Sobolev-type inequalities for a three-term power-law potential in two dimensions

(a) A particle in two dimensions has H = −∇² + V with V = r⁴ + r²/4 − 6/r (ħ²/2m = 1). E₀ is its lowest energy with angular momentum ℓ = 3. Bound E₀ from below by integrals over the classically allowed region.
(b) As in (a), with V = r⁴ + 2r² − 6/r.
(c) As in (a), with V = r⁴ + 4r² − 6/r.

Bounds are rounded outwards (lower ones down, upper ones up), and integrals are rounded up. Gaps and percentages come from the rounded numbers as printed.

(a) Writing ψ = r³e^(3iθ)f(r) makes f a radial function in 8 dimensions, with ∇²f = f″ + 7f′/r and weight r⁷.

On the line, a well −v binds with energy at most κ², where κ^(2p − 1) = Cₚ∫vᵖ, C₁ = 1/2, C₂ = 3/16 and C₃ = 5/36 (Keller's sharp form of Sobolev's inequality). In the variable ln r, H ≥ μ says that the well r²(μ − V) binds with κ ≤ 3. V increases, so for μ = V(R) it is enough that Cₚ∫r^(2p − 1)(μ − V)ᵖ dr over (0, R) is at most 3^(2p − 1).

With r = Rs, μ − V = a(1 − s⁴) + b(1 − s²) + k(1/s − 1), where a = R⁴, b = R²/4 and k = 6/R. Let Iₚ = ∫r^(2p − 1)(μ − V)ᵖ over (0, R).

I₁ = R²(a/3 + b/4 + k/2) = R⁶/3 + R⁴/16 + 3R. At R = 1.3, with each term rounded up, that is at most 1.609 + 0.179 + 3.9 = 5.688, within the allowed 6, so E₀ ≥ 1.3⁴ + (1/4)·1.3² − 6/1.3 > −1.337.

I₂ = R⁴(a²/12 + 7ab/60 + 11ak/84 + b²/24 + bk/10 + k²/12) = R¹²/12 + 7R¹⁰/240 + R⁸/384 + 11R⁷/14 + 3R⁵/20 + 3R². At R = 1.77, with each term rounded up, that is at most 78.8 + 8.9 + 0.3 + 42.8 + 2.7 + 9.4 = 142.9, within the allowed 144, so E₀ ≥ 1.77⁴ + (1/4)·1.77² − 6/1.77 > 7.208.

I₃ = R⁶(8a³/315 + 29a²b/560 + 68a²k/1365 + ab²/28 + 331abk/4620 + ak²/24 + b³/120 + 11b²k/420 + 9bk²/280 + k³/60) = 8R¹⁸/315 + 29R¹⁶/2240 + R¹⁴/448 + 136R¹³/455 + R¹²/7680 + 331R¹¹/3080 + 11R⁹/1120 + 3R⁸/2 + 81R⁶/280 + 18R³/5. At R = 1.78, with each term rounded up, that is at most 818 + 132 + 8 + 539 + 1 + 62 + 2 + 152 + 10 + 21 = 1745, within the allowed 8748/5, so E₀ ≥ 1.78⁴ + (1/4)·1.78² − 6/1.78 > 7.460.

Upper bound. The mean energy of any trial state is at least E₀. The state f = e^(−a²r²/2) has ⟨rⁿ⁺²⟩/⟨rⁿ⟩ = (n + 8)/(2a²) and ⟨r⟩ = 35√π/(32a), and kinetic energy 4a². So ⟨H⟩ = 4a² + 20/a⁴ + 1/a² − 15√π·a/8, which has a minimum near a = 1.56, and a = 25/16 gives E₀ ≤ 625/64 + 262144/78125 + 256/625 − 375√π/128 < 8.338.

So 7.460 ≤ E₀ ≤ 8.338, a gap of 9.0% of the kinetic energy (9.72). Numerically (uncertified) E₀ ≈ 8.3230. On the same scale the lower bounds −1.337, 7.208 and 7.460 miss it by 99%, 11% and 8.9%, and the upper by 0.15%.

(b) With r = Rs, μ − V = a(1 − s⁴) + b(1 − s²) + k(1/s − 1), where a = R⁴, b = 2R² and k = 6/R.

I₁ = R²(a/3 + b/4 + k/2) = R⁶/3 + R⁴/2 + 3R. At R = 1.2, with each term rounded up, that is at most 0.996 + 1.037 + 3.6 = 5.633, within the allowed 6, so E₀ ≥ 1.2⁴ + 2·1.2² − 6/1.2 = −29/625 > −0.047.

I₂ = R⁴(a²/12 + 7ab/60 + 11ak/84 + b²/24 + bk/10 + k²/12) = R¹²/12 + 7R¹⁰/30 + R⁸/6 + 11R⁷/14 + 6R⁵/5 + 3R². At R = 1.67, with each term rounded up, that is at most 39.3 + 39.4 + 10.1 + 28.5 + 15.6 + 8.4 = 141.3, within the allowed 144, so E₀ ≥ 1.67⁴ + 2·1.67² − 6/1.67 > 9.762.

I₃ = R⁶(8a³/315 + 29a²b/560 + 68a²k/1365 + ab²/28 + 331abk/4620 + ak²/24 + b³/120 + 11b²k/420 + 9bk²/280 + k³/60) = 8R¹⁸/315 + 29R¹⁶/280 + R¹⁴/7 + 136R¹³/455 + R¹²/15 + 331R¹¹/385 + 22R⁹/35 + 3R⁸/2 + 81R⁶/35 + 18R³/5. At R = 1.68, with each term rounded up, that is at most 289 + 418 + 204 + 254 + 34 + 259 + 68 + 96 + 53 + 18 = 1693, within the allowed 8748/5, so E₀ ≥ 1.68⁴ + 2·1.68² − 6/1.68 > 10.039.

Upper bound. The state f = e^(−a²r²/2) has ⟨rⁿ⁺²⟩/⟨rⁿ⟩ = (n + 8)/(2a²) and ⟨r⟩ = 35√π/(32a), and kinetic energy 4a². So ⟨H⟩ = 4a² + 20/a⁴ + 8/a² − 15√π·a/8, which has a minimum near a = 1.66, and a = 5/3 gives E₀ ≤ 100/9 + 324/125 + 72/25 − 25√π/8 < 11.045.

So 10.039 ≤ E₀ ≤ 11.045, a gap of 9.1% of the kinetic energy (11.0). Numerically (uncertified) E₀ ≈ 11.0342. On the same scale the lower bounds −0.047, 9.762 and 10.039 miss it by 101%, 12% and 9.0%, and the upper by 0.098%.

(c) With r = Rs, μ − V = a(1 − s⁴) + b(1 − s²) + k(1/s − 1), where a = R⁴, b = 4R² and k = 6/R.

I₁ = R²(a/3 + b/4 + k/2) = R⁶/3 + R⁴ + 3R. At R = 1.1, with each term rounded up, that is at most 0.591 + 1.465 + 3.3 = 5.356, within the allowed 6, so E₀ ≥ 1.1⁴ + 4·1.1² − 6/1.1 > 0.8495.

I₂ = R⁴(a²/12 + 7ab/60 + 11ak/84 + b²/24 + bk/10 + k²/12) = R¹²/12 + 7R¹⁰/15 + 2R⁸/3 + 11R⁷/14 + 12R⁵/5 + 3R². At R = 1.58, with each term rounded up, that is at most 20.2 + 45.3 + 25.9 + 19.4 + 23.7 + 7.5 = 142, within the allowed 144, so E₀ ≥ 1.58⁴ + 4·1.58² − 6/1.58 > 12.4201.

I₃ = R⁶(8a³/315 + 29a²b/560 + 68a²k/1365 + ab²/28 + 331abk/4620 + ak²/24 + b³/120 + 11b²k/420 + 9bk²/280 + k³/60) = 8R¹⁸/315 + 29R¹⁶/140 + 4R¹⁴/7 + 136R¹³/455 + 8R¹²/15 + 662R¹¹/385 + 88R⁹/35 + 3R⁸/2 + 162R⁶/35 + 18R³/5. At R = 1.59, with each term rounded up, that is at most 108 + 346 + 378 + 125 + 140 + 283 + 164 + 62 + 75 + 15 = 1696, within the allowed 8748/5, so E₀ ≥ 1.59⁴ + 4·1.59² − 6/1.59 > 12.7301.

Upper bound. The state f = e^(−a²r²/2) has ⟨rⁿ⁺²⟩/⟨rⁿ⟩ = (n + 8)/(2a²) and ⟨r⟩ = 35√π/(32a), and kinetic energy 4a². So ⟨H⟩ = 4a² + 20/a⁴ + 16/a² − 15√π·a/8, which has a minimum near a = 1.76, and a = 7/4 gives E₀ ≤ 49/4 + 5120/2401 + 256/49 − 105√π/32 < 13.7911.

So 12.7301 ≤ E₀ ≤ 13.7911, a gap of 8.6% of the kinetic energy (12.3). Numerically (uncertified) E₀ ≈ 13.78316. On the same scale the lower bounds 0.8495, 12.4201 and 12.7301 miss it by 105%, 11% and 8.6%, and the upper by 0.065%.